Bounds on the energy as C2–H7 changes: the radical cation of isoxazole, in STO-3G

C₃H₃NO⁺, the radical cation of isoxazole (SMILES c1cnoc1, with its heavy atoms numbered from the left). Its nuclei are fixed at these points, in Å:
C1 −0.01 −1.116 0.33
C2 −0.051 0.026 1.182
N 0.065 1.044 0.404
O −0.03 0.724 −0.883
C5 0.001 −0.577 −0.968
H6 0.153 −2.132 0.653
H7 −0.032 0.082 2.257
H8 0.02 −1.047 −1.942
We keep 25 electrons in 23 localized ROHF/STO-3G orbitals of the doublet, and freeze 10 core electrons. They are 12 filled, 1 half filled and 10 empty valence. We vary C2–H7, and find the orbitals anew at each point.

At each point H is the Hamiltonian in those orbitals, defined by its integrals rounded to doubles, and E₀ is its lowest doublet energy, in this finite basis and not the continuum. Energies are in millihartree, measured from −241.19271 hartree. Hartree–Fock means the solution that our iterations reach, which need not be the lowest. Bounds are proved, rounding errors included, and other numbers are only computed. The bounds are rounded outwards, and the windows between them come from the printed numbers. A solve can stop short of its optimum, usually by under 0.1 millihartree, so two solves of the same program can differ slightly.

A lower bound L comes from a semidefinite program that writes H − L as a sum of squares, plus terms that vanish at this electron number and spin. The P, Q and G conditions supply the squares O†O in which O is a sum of terms a_p a_q (P), of terms a†_p a†_q (Q), or of terms a†_p a_q and a constant (G). The T2′ condition supplies (C + u)†(C + u) + (C + v)(C + v)†, whose three-body parts cancel. Here C is a sum of cubic terms a†_p a_q a_r, and u and v are sums of single annihilators. The T1 condition supplies C†C + CC† with C a sum of terms a_p a_q a_r. We take the state with S_z = S, and call cubic terms doublet or quartet as they change S_z by ½ or 3/2. The quartet part of T2′ has no u or v, so it is plain T2. The dual program minimizes the energy over one- and two-electron density matrices that give the vanishing terms a zero mean and no allowed square a negative one. No real state need have these relaxed density matrices. A square's mean is a quadratic form in its coefficients, so each condition says that this form's matrix has no negative eigenvalue. To write it, we normal-order the terms with respect to Hartree–Fock, and count distinct products of spin-orbital operators as orthonormal.

In the tables of lower bounds, each row adds its own conditions to P, Q and G. T2′ there means its doublet part. Some rows restrict the index triples pqr of C, but not u and v. Occupied means filled or half filled in Hartree–Fock. Before the bound comes the lowest eigenvalue of the added matrix at the relaxed density matrices of P, Q and G (in the last row, of T1 and the T2 quartet at those of T2′), in thousandths. A negative eigenvalue is a violation, and any above −0.05 is shown as 0. The charge is the net charge of H7, from intrinsic atomic orbitals (built on a minimal ANO-RCC basis), with each outer orbital counted on its own atom.

Upper bounds come from selected-CI trial states of up to about a million determinants. For each state we try two or more choices of orbitals and starting point, suggested by a rough solve with the whole T2′ doublet, and keep the most promising. The number in brackets after each upper bound is the state's second-order perturbation correction, which estimates how far the bound is from the truth, unless the search has missed a lower state. Where a second-order correction has too many terms to sum, we estimate it from a random sample of them. After the rough solve, each solve starts near the trial state's density matrices or from an earlier solution, so a relaxed value that hardly affects the lower bound can stay too close to the trial state's.

To gauge the correlation, we look at some of the strongest pair excitations, which move both electrons of a filled orbital i to an empty one a. Each couples to Hartree–Fock by K = (ia|ia) and lies Δ above it, so mixing in that one alone changes the energy by Δ/2 − √(Δ²/4 + K²). We also test some standard approximations, for the same H, against the bounds, and round them towards the bounds. The Hartree–Fock and coupled-cluster equations have several solutions, and we give the ones that our iterations reach. Our Hartree–Fock solution need not be the lowest, and the approximations' errors depend on it. A leading U means that the method starts from unrestricted Hartree–Fock. Such a method mixes spins, so it may describe a lower state of another spin. We seek an unrestricted Hartree–Fock solution from ten random starts, go on with the most promising, and give it wherever it converges to more than 0.1 below the restricted one. We discard a search that doesn't converge, even if it has already gone far lower.

At 1.08 Å.
Hartree–Fock gives 0.0, and unrestricted −19.7 with ⟨S²⟩ = 0.96.
Pair excitations: π(C1–C2–N) → π*(C2–N) has K = 140 and Δ = 846, which give −22.6; σ(N–O) → σ*(N–O) has K = 186 and Δ = 2221, which give −15.5.
Approximations: MP2 −271.3, CCSD −327.7, CCSD(T) −338.9, UMP2 −261.2, UCCSD −328.2, UCCSD(T) −339.1.
The trial state has the natural occupations …, 1.94, 1.90, 1.01, 0.10, 0.07, … and the charge 0.18, and gives E₀ ≤ −335.0 (−5.2).
conditions | T2′ triples | lowest eigenvalue | E₀ ≥ | window | relaxed charge
P, Q and G alone | 0 | – | −502.4 | 167.4 | 0.18
T1 | – | −34.7 | −438.0 | 103.0 | 0.19
T2′ with at least two indices occupied | 7267 | −69.7 | −392.0 | 57.0 | 0.18
T2′ with p occupied | 6877 | −66.3 | −401.3 | 66.3 | 0.19
T2′ with q or r occupied | 9867 | −74.5 | −364.6 | 29.6 | 0.18
T2′ in full | 12167 | −83.0 | −349.9 | 14.9 | 0.19
T2′, T1 and the T2 quartet | – | −4.9 | −349.6 | 14.6 | 0.19
Too high: MP2 by at least 63.7, CCSD by at least 7.3, UMP2 by at least 73.8 and UCCSD by at least 6.8. Between the bounds or within 0.1 of them: CCSD(T) and UCCSD(T).

At 1.25 Å, where the nuclei that differ from the full geometry above are at H7 −0.029 0.091 2.43.
Hartree–Fock gives 17.8, and unrestricted −2.0 with ⟨S²⟩ = 0.96.
Pair excitations: π(C1–C2–N) → π*(C2–N) has K = 140 and Δ = 853, which give −22.4; σ(C2–H7) → σ*(C2–H7) has K = 166 and Δ = 1462, which give −18.6.
Approximations: MP2 −258.8, CCSD −317.1, CCSD(T) −328.7, UMP2 −248.4, UCCSD −317.6, UCCSD(T) −328.9.
The trial state has the natural occupations …, 1.94, 1.90, 1.01, 0.10, 0.07, … and the charge 0.20, and gives E₀ ≤ −324.2 (−5.5).
conditions | T2′ triples | lowest eigenvalue | E₀ ≥ | window | relaxed charge
P, Q and G alone | 0 | – | −495.2 | 171.0 | 0.20
T1 | – | −35.1 | −429.8 | 105.6 | 0.20
T2′ with at least two indices occupied | 7267 | −72.2 | −383.1 | 58.9 | 0.19
T2′ with p occupied | 6877 | −67.7 | −392.4 | 68.2 | 0.20
T2′ with q or r occupied | 9867 | −77.2 | −355.1 | 30.9 | 0.20
T2′ in full | 12167 | −85.9 | −340.0 | 15.8 | 0.20
T2′, T1 and the T2 quartet | – | −5.0 | −339.7 | 15.5 | 0.20
Too high: MP2 by at least 65.4, CCSD by at least 7.1, UMP2 by at least 75.8 and UCCSD by at least 6.6. Between the bounds or within 0.1 of them: CCSD(T) and UCCSD(T).

At 1.50 Å, where the nuclei that differ from the full geometry above are at H7 −0.024 0.104 2.68.
Hartree–Fock gives 81.8, and unrestricted 61.2 with ⟨S²⟩ = 0.99.
Pair excitations: σ(C2–H7) → σ*(C2–H7) has K = 177 and Δ = 1055, which give −28.9; π(C1–C2–N) → π*(C2–N) has K = 139 and Δ = 862, which give −21.9.
Approximations: MP2 −204.4, CCSD −267.1, CCSD(T) −279.2, UMP2 −192.0, UCCSD −267.3, UCCSD(T) −279.3.
The trial state has the natural occupations …, 1.93, 1.90, 1.01, 0.10, 0.07, … and the charge 0.21, and gives E₀ ≤ −273.9 (−6.2).
conditions | T2′ triples | lowest eigenvalue | E₀ ≥ | window | relaxed charge
P, Q and G alone | 0 | – | −450.5 | 176.6 | 0.20
T1 | – | −36.1 | −384.1 | 110.2 | 0.20
T2′ with at least two indices occupied | 7267 | −76.3 | −336.5 | 62.6 | 0.20
T2′ with p occupied | 6877 | −70.7 | −345.6 | 71.7 | 0.21
T2′ with q or r occupied | 9867 | −81.7 | −307.0 | 33.1 | 0.20
T2′ in full | 12167 | −91.7 | −291.3 | 17.4 | 0.20
T2′, T1 and the T2 quartet | – | −5.6 | −291.0 | 17.1 | 0.20
Too high: MP2 by at least 69.5, CCSD by at least 6.8, UMP2 by at least 81.9 and UCCSD by at least 6.6. Between the bounds or within 0.1 of them: CCSD(T) and UCCSD(T).

At 1.80 Å, where the nuclei that differ from the full geometry above are at H7 −0.019 0.119 2.979.
Hartree–Fock gives 170.2, and unrestricted 129.2 with ⟨S²⟩ = 1.52.
Pair excitations: σ(C2–H7) → σ*(C2–H7) has K = 187 and Δ = 762, which give −43.4; π(C1–C2–N) → π*(C2–N) has K = 137 and Δ = 872, which give −21.0.
Approximations: MP2 −130.4, CCSD −201.3, CCSD(T) −214.8, UMP2 −104.4, UCCSD −199.2, UCCSD(T) −212.7.
The trial state has the natural occupations …, 1.89, 1.85, 1.01, 0.15, 0.10, … and the charge 0.19, and gives E₀ ≤ −208.1 (−7.2).
conditions | T2′ triples | lowest eigenvalue | E₀ ≥ | window | relaxed charge
P, Q and G alone | 0 | – | −392.4 | 184.3 | 0.18
T1 | – | −37.0 | −325.2 | 117.1 | 0.18
T2′ with at least two indices occupied | 7267 | −81.0 | −276.6 | 68.5 | 0.17
T2′ with p occupied | 6877 | −73.0 | −286.4 | 78.3 | 0.18
T2′ with q or r occupied | 9867 | −87.2 | −244.8 | 36.7 | 0.18
T2′ in full | 12167 | −102.3 | −228.1 | 20.0 | 0.18
T2′, T1 and the T2 quartet | – | −6.7 | −227.7 | 19.6 | 0.18
Too high: MP2 by at least 77.7, CCSD by at least 6.8, UMP2 by at least 103.7 and UCCSD by at least 8.9. Between the bounds or within 0.1 of them: CCSD(T) and UCCSD(T).

At 2.15 Å, where the nuclei that differ from the full geometry above are at H7 −0.013 0.137 3.329.
Hartree–Fock gives 260.5, and unrestricted 160.6 with ⟨S²⟩ = 1.89.
Pair excitations: σ(C2–H7) → σ*(C2–H7) has K = 193 and Δ = 588, which give −57.7; π(C1–C2–N) → π*(C2–N) has K = 134 and Δ = 886, which give −19.8.
Approximations: MP2 −60.3, CCSD −144.8, CCSD(T) −162.4, UMP2 −62.8, UCCSD −142.3, UCCSD(T) −156.2.
The trial state has the natural occupations …, 1.89, 1.67, 1.01, 0.33, 0.10, … and the charge 0.12, and gives E₀ ≤ −152.3 (−8.9).
conditions | T2′ triples | lowest eigenvalue | E₀ ≥ | window | relaxed charge
P, Q and G alone | 0 | – | −348.1 | 195.8 | 0.11
T1 | – | −37.0 | −279.4 | 127.1 | 0.10
T2′ with at least two indices occupied | 7267 | −91.6 | −228.6 | 76.3 | 0.10
T2′ with p occupied | 6877 | −68.3 | −242.4 | 90.1 | 0.10
T2′ with q or r occupied | 9867 | −98.8 | −194.2 | 41.9 | 0.11
T2′ in full | 12167 | −113.8 | −176.5 | 24.2 | 0.11
T2′, T1 and the T2 quartet | – | −9.0 | −175.8 | 23.5 | 0.11
Too high: MP2 by at least 92.0, CCSD by at least 7.5, UMP2 by at least 89.5 and UCCSD by at least 10.0. Between the bounds or within 0.1 of them: CCSD(T) and UCCSD(T).

At 2.60 Å, where the nuclei that differ from the full geometry above are at H7 −0.006 0.16 3.778.
Hartree–Fock gives 330.1, and unrestricted 171.4 with ⟨S²⟩ = 2.03.
Pair excitations: σ(C2–H7) → σ*(C2–H7) has K = 176 and Δ = 576, which give −49.5; σ(N–O) → σ*(N–O) has K = 179 and Δ = 2167, which give −14.7.
Approximations: MP2 −0.4, CCSD −112.4, CCSD(T) −142.1, UMP2 −49.2, UCCSD −117.1, UCCSD(T) −129.2.
The trial state has the natural occupations …, 1.89, 1.41, 1.01, 0.60, 0.11, … and the charge 0.03, and gives E₀ ≤ −118.1 (−16.8).
conditions | T2′ triples | lowest eigenvalue | E₀ ≥ | window | relaxed charge
P, Q and G alone | 0 | – | −328.4 | 210.3 | 0.03
T1 | – | −36.8 | −258.7 | 140.6 | 0.03
T2′ with at least two indices occupied | 7267 | −92.7 | −205.7 | 87.6 | 0.03
T2′ with p occupied | 6877 | −62.6 | −223.0 | 104.9 | 0.03
T2′ with q or r occupied | 9867 | −102.4 | −168.5 | 50.4 | 0.03
T2′ in full | 12167 | −116.9 | −151.1 | 33.0 | 0.03
T2′, T1 and the T2 quartet | – | −9.9 | −150.0 | 31.9 | 0.03
Too high: MP2 by at least 117.7, CCSD by at least 5.7, UMP2 by at least 68.9 and UCCSD by at least 1.0. Between the bounds or within 0.1 of them: CCSD(T) and UCCSD(T).

The best bounds put the energy relative to 1.08 Å in these intervals.
point | at least | at most
1.25 Å | −4.7 | 25.4
1.50 Å | 44.0 | 75.7
1.80 Å | 107.3 | 141.5
2.15 Å | 159.2 | 197.3
2.60 Å | 185.0 | 231.5
They prove that the lowest of these points is 1.08 Å or 1.25 Å, but don't decide which.